Heat-bath dynamics of an Ising chain with second-neighbour coupling

Each site of an infinite chain has a spin + or −. A configuration's weight has a factor 3/2 for each pair of equal neighbours, 1/2 for each equal pair at distance 2 and 2 for each + spin. At rate 1 each site is redrawn given all the others. Bound the generator's gap Δ in equilibrium.

All bounds are rounded outwards (lower ones down, upper ones up), and net rates are rounded down. The percentage width comes from the printed bounds, as does the percentage after “at least”, which is rounded down.

Minus the generator is H = Σhᵢ, with projectors hᵢ = 1 − (conditional average over site i). In each context, with a dot for that site, the odds of +:− are
9:8 in ++·++
9:2 in ++·+− −+·++
1:2 in ++·−+ +−·++
2:1 in ++·−− +−·+− −+·−+ −−·++
2:9 in +−·−+
8:9 in +−·−− −−·−+
18:1 in −+·+−
8:1 in −+·−− −−·+−
32:9 in −−·−−

Path coupling gives Δ ≥ κ if a one-site difference between two copies always heals faster, by κ, than it spreads. It spreads to a neighbour at the difference of that neighbour's two flip rates. The worst contexts, one for each net rate:
context | healing rate | spreading rates at offsets −2,−1,1,2 | net
++++·++++ | 1 | 54/187, 10/51, 10/51, 54/187 | 1/33
+++−·+−−+ | 1 | 1/3, 10/51, 40/369, 1/3 | 0.0288
++−+·−−−− | 1 | 54/187, 10/51, 10/51, 216/697 | 0.00917
++++·+−−+ | 1 | 54/187, 10/51, 10/51, 1/3 | −8/561
++−−·−−++ | 1 | 1/3, 10/51, 10/51, 1/3 | −1/17
So it fails.

On 2 free sites (in parentheses) between fixed ones, the slowest blocks of H are
++(++,+−,−+,−−)++ (and 1 more with this spectrum): [[48,−24,−24,0], [−27,61,0,−34], [−27,0,61,−34], [0,−17,−17,34]]/51, eigenvalues 0, 41/51, 61/51, 2
++(++,+−,−+,−−)+− (and 3 more with this spectrum): [[366,−102,−264,0], [−459,833,0,−374], [−297,0,484,−187], [0,−187,−374,561]]/561, characteristic polynomial x(x − 2)(1683x² − 3366x + 1633), eigenvalues 0, 0.828, 1.17, 2
++(++,+−,−+,−−)−+ (and 2 more with this spectrum): [[28,−22,−6,0], [−11,22,0,−11], [−27,0,54,−27], [0,−22,−6,28]]/33, eigenvalues 0, 28/33, 38/33, 2
+−(++,+−,−+,−−)−− (and 1 more with this spectrum): [[2788,−697,−2091,0], [−5576,8897,0,−3321], [−4182,0,5559,−1377], [0,−2952,−4896,7848]]/6273, characteristic polynomial x(x − 2)(18819x² − 37638x + 18419), eigenvalues 0, 0.854, 1.15, 2
−−(++,+−,−+,−−)−−: [[82,−41,−41,0], [−328,409,0,−81], [−328,0,409,−81], [0,−288,−288,576]]/369, eigenvalues 0, 329/369, 409/369, 2

On 3 free sites, the slowest blocks of H are
++(+++,++−,+−+,+−−,−++,−+−,−−+,−−−)++: [[792,−264,−264,0,−264,0,0,0], [−297,773,0,−374,0,−102,0,0], [−297,0,1045,−374,0,0,−374,0], [0,−187,−187,561,0,0,0,−187], [−297,0,0,0,773,−102,−374,0], [0,−459,0,0,−459,1377,0,−459], [0,0,−187,0,−187,0,561,−187], [0,0,0,−374,0,−102,−374,850]]/561, eigenvalues 0, 0.681, 0.861, 1.46, 1.70, …
+−(+++,++−,+−+,+−−,−++,−+−,−−+,−−−)−+: [[79/57,−2/3,−1/19,0,−2/3,0,0,0], [−1/3,7/9,0,−1/9,0,−1/3,0,0], [−18/19,0,540/209,−9/11,0,0,−9/11,0], [0,−8/9,−2/11,2693/1683,0,0,0,−9/17], [−1/3,0,0,0,7/9,−1/3,−1/9,0], [0,−2/3,0,0,−2/3,191/123,0,−9/41], [0,0,−2/11,0,−8/9,0,2693/1683,−9/17], [0,0,0,−8/17,0,−32/41,−8/17,1200/697]], eigenvalues 0, 0.671, 0.922, 1.40, 1.71, …

A short certificate, checked exactly, is M = 0.5{h₁,h₂} + 0.5{h₂,h₃} + {h₁,h₃} + ΣᵢΣ_P aᵢ(P) Pᵢ ≥ 0, where h = ΣP, with one projector P for each context:
context | a₁, a₂, a₃ | 1 − Σa
++·++ | 0.3, 0.04, 0.27 | 0.39
++·+− | 0.35, 0.1, 0.16 | 0.39
++·−+ | 0.3, 0.05, 0.26 | 0.39
++·−− | 0.35, 0, 0.26 | 0.39
+−·++ | 0.25, 0.05, 0.31 | 0.39
+−·+− | 0.42, 0, 0.19 | 0.39
+−·−+ | 0.4, −0.15, 0.36 | 0.39
+−·−− | 0.3, 0.1, 0.21 | 0.39
−+·++ | 0.18, 0.1, 0.33 | 0.39
−+·+− | 0.2, 0.2, 0.21 | 0.39
−+·−+ | 0.2, 0, 0.41 | 0.39
−+·−−, −−·+−, −−·−− | 0.3, 0, 0.31 | 0.39
−−·++ | 0.24, 0, 0.37 | 0.39
−−·−+ | 0.25, 0.1, 0.26 | 0.39
The anticommutators have total weight 1 at each distance up to 2, as in H², and farther terms commute and have products ≥ 0. So the translates of M add up to at most H² − 0.39H, and Δ ≥ 0.39.

The transfer matrix on ++, +−, −+, −− is [[6,4,0,0], [0,0,4,6], [12,2,0,0], [0,0,8,3]]/4. From 16x⁴ − 36x³ + 10x² − 54x − 81 = 0 its top eigenvalue is 2.725, with left vector (1, 0.4419, 0.4084, 0.3356) and right (1, 1.225, 1.326, 1.342). Unrounded, these give P(+++) = 0.2173, P(++−) = 0.1775, P(+−+) = 0.0848, P(+−−) = 0.1289, P(−++) = 0.1775, P(−+−) = 0.0362, P(−−+) = 0.1289, P(−−−) = 0.0489.

Upper bounds. A test function Σₓe^(ikx)uₓ gives Δ ≤ f/S, its Dirichlet form over its variance, per site. Below, [w] is 1 where the string w occurs and 0 elsewhere. For u = spin at k = π/2, f sums probability × rate × |change|² over one direction of each move that contributes: ++(−→+)++ 0.05851 × 9/17 × 4; ++(−→+)+− 0.01195 × 9/11 × 4; ++(−→+)−+ 0.07757 × 1/3 × 4; ++(−→+)−− 0.02945 × 2/3 × 4; −+(−→+)++ 0.01195 × 9/11 × 4; −+(−→+)+− 0.002440 × 18/19 × 4; −+(−→+)−+ 0.01584 × 2/3 × 4; −+(−→+)−− 0.006014 × 8/9 × 4; +−(−→+)++ 0.07757 × 1/3 × 4; +−(−→+)+− 0.01584 × 2/3 × 4; +−(−→+)−+ 0.02571 × 2/11 × 4; +−(−→+)−− 0.009760 × 8/17 × 4; −−(−→+)++ 0.02945 × 2/3 × 4; −−(−→+)+− 0.006014 × 8/9 × 4; −−(−→+)−+ 0.009760 × 8/17 × 4; −−(−→+)−− 0.003706 × 32/41 × 4. S is the Fourier sum of the covariances at all distances, and both come from unrounded values. The best few distinct bounds from each length of string, with k the best multiple of π/2 or π/3 for each u:
u | mean | covariance at distance 0, 1, … | k | S | f | Δ ≤
spin | 0.217 | 0.953, 0.0981, −0.272 | π/2 | 1.69 | 0.770 | 0.456
[++] | 0.395 | 0.239, 0.0614, −0.0362 | π/2 | 0.3317 | 0.2285 | 0.689
[+−] | 0.214 | 0.168, −0.0457, −0.0313 | π/2 | 0.2636 | 0.1924 | 0.730
[++−] | 0.177 | 0.146, −0.0315, −0.0315 | π/2 | 0.2408 | 0.1952 | 0.811
[+−−] | 0.129 | 0.112, −0.0166, −0.0166 | π/2 | 0.1635 | 0.1487 | 0.910
[++−−] | 0.107 | 0.0956, −0.0115, −0.0115, −0.0115 | π/2 | 0.1329 | 0.1253 | 0.943
Optimizing u on 3, 4, 5, 7, 9 sites (4, 8, 16, 64, 256 parameters, 0.5 s) gives Δ ≤ 0.4335, 0.4333, 0.4323, 0.4323, 0.4323 at k = 11π/24.

Lower bounds. Let εₘ be the least nonzero level of m consecutive terms with the worst fixed boundary. Terms more than 2 apart commute, so their products are ≥ 0, and ‖h‖ ≤ 1. Squaring the block and adding its translates, as Knabe did, then gives Δ ≥ (mεₘ − 2²)/(m − 2), which no length below makes positive. More flexibly, a semidefinite program makes Σᵢⱼhᵢhⱼ/(m − |i − j|) − γΣhᵢ/m + Y⊗1 − 1⊗Y ≥ 0 on the block, where Y acts on the excited states of m − 1 terms, within each class of strings that they connect. Over all translates Y cancels and only distant products are missing, so H² ≥ γH and Δ ≥ γ.
m | largest matrix | εₘ ≥ | that boundary | unknowns in Y | γ | seconds
3 | 8 | 0.6714 | +−…−+ | 96 | 0.410 | 0.07
4 | 16 | 0.5896 | ++…++ | 448 | 0.418 | 0.1
5 | 32 | 0.5811 | ++…++ | 1920 | 0.4265 | 2
6 | 64 | 0.5279 | ++…++ | – | not run | 0.03
7 | 128 | 0.5306 | ++…+− | – | not run | 0.1
8 | 256 | 0.4994 | ++…++ | – | not run | 0.5

What mattered at m = 5. Each version of that inequality is limited by a worst block state (uncertified), whose products at distance 0, 1, … add up to about the best γ, in units of its energy. With Y = 0 it has 24.3, 0.1, 51.2, 0.1, 24.3% of its energy on successive terms, whereas Y forces equal shares.
version | % of its energy in the leading contexts | products by distance | γ
Y = 0 | ++·++: 22.2, ++·−+: 13.4, +−·++: 13.4, ++·−−: 11.9, the rest: 39.1 | 1.000, −0.007, −0.688, 0.0004, 0.001 | 0.306
no products beyond distance 2 | ++·++: 15, ++·−+: 12, +−·++: 12, ++·−−: 10, the rest: 51 | 1.000, −0.050, −0.534 | 0.416
full | ++·++: 16, ++·−+: 12, +−·++: 12, ++·−−: 10, the rest: 50 | 1.000, −0.048, −0.527, 0.001, 0.002 | 0.4265

So 0.4265 ≤ Δ ≤ 0.4323, a width of 1.3% of the upper bound. The level ε₈ exceeds Δ by at least 15%.